Temple and Schur bounds for Cu₄ as a cubane

All 4 sites are Cu²⁺ (s = 1/2). H = Σ J Sᵢ·Sⱼ over 6 bonds (model values, cm⁻¹):
J = 80 on 2–4, 3–4
J = 60 on 1–2, 1–4, 2–3
J = 40 on 1–3
Bound E(S), the lowest energy of total spin S, and find the ground state's spin.

Bounds are rounded outwards (lower ones down, upper ones up), and the squared elements w and the terms of Schur's sum are rounded up. Errors and differences come from the printed numbers.

With S(…) summing spins, H is H₀ = 40 S₁·S₃ + 60 S(1,3)·S₂ + 80 S(1,2,3)·S₄ plus V = −20 S₁·S₄. If S(1,3) and S(1,2,3) have spins a and b, H₀ has Kambe's levels ε = −10 a(a+1) − 10 b(b+1) + 40 S(S+1) − 82.5. Also −20 S₁·S₄ ≥ −20×(1/2)×(1/2) = −5.

By Weyl, a sector's nth level is at least its nth ε − 5; ρ is this bound for n = 2. Its first Kambe state has ⟨H⟩ = η ≥ E, where each bond of V adds J × projection factors × the dot product of the groups it joins. V's squared elements w to other states follow from 6j symbols, and only nonzero ones are listed. Temple gives E ≥ η − Σw/(ρ − η) if η < ρ. The Schur complement gives E ≥ L if L < ρ and Σ w/(ε − 5 − L) ≤ η − L.

S = 1, 3 multiplets: (a, b) = (1, 3/2) at ε = −60, (1, 1/2) at −30, (0, 1/2) at −10.
  η = −60 − 20×(1/3)×(−5/4) = −155/3, between −51.667 and −51.666, and ρ = −35.
  To (1, 1/2) at −30: w = 20²×1/18 < 22.23
  To (0, 1/2) at −10: w = 20²×1/6 < 66.67
  Temple: E ≥ −51.667 − 88.9/16.666 ≥ −57.01.
  Schur: L = −54.5 works, as 22.23/19.5 + 66.67/39.5 ≤ 1.14 + 1.688 = 2.828 ≤ 2.833.

S = 0, 2 multiplets: (a, b) = (1, 1/2) at ε = −110, (0, 1/2) at −90.
  η = −110 − 20×(2/3)×(−3/4) = −100, and ρ = −95.
  To (0, 1/2) at −90: w = 20²×3/16 = 75
  Temple: E ≥ −100 − 75/5 ≥ −115.00.
  Schur: L = −106.52 works, as 75/11.52 ≤ 6.511 ≤ 6.52.

Diagonalization certifies −54.033 ≤ E(1) ≤ −54.032. Errors from that upper end, relative to η − E ≈ −51.666 + 54.032 = 2.366, with Schur and Ritz keeping the lowest Kambe states exactly:
  Weyl: ≥ −65 (464%)
  Temple: ≥ −57.01 (126%)
  1 state: ≥ −54.5 (20%), ≤ −51.666 (100%)
  2 states: ≥ −54.19 (6.7%), ≤ −52.80 (52%)
With the true second level, about −33.06, in place of ρ, Temple's formula would give −51.666 − 88.9/18.606 ≈ −56.44, an error of 102%.

For other spins Weyl gives E(2) ≥ 95 from (1, 3/2). So S = 0 is lowest, by between −54.033 + 100 = 45.967 and −54.032 + 106.52 = 52.488 cm⁻¹.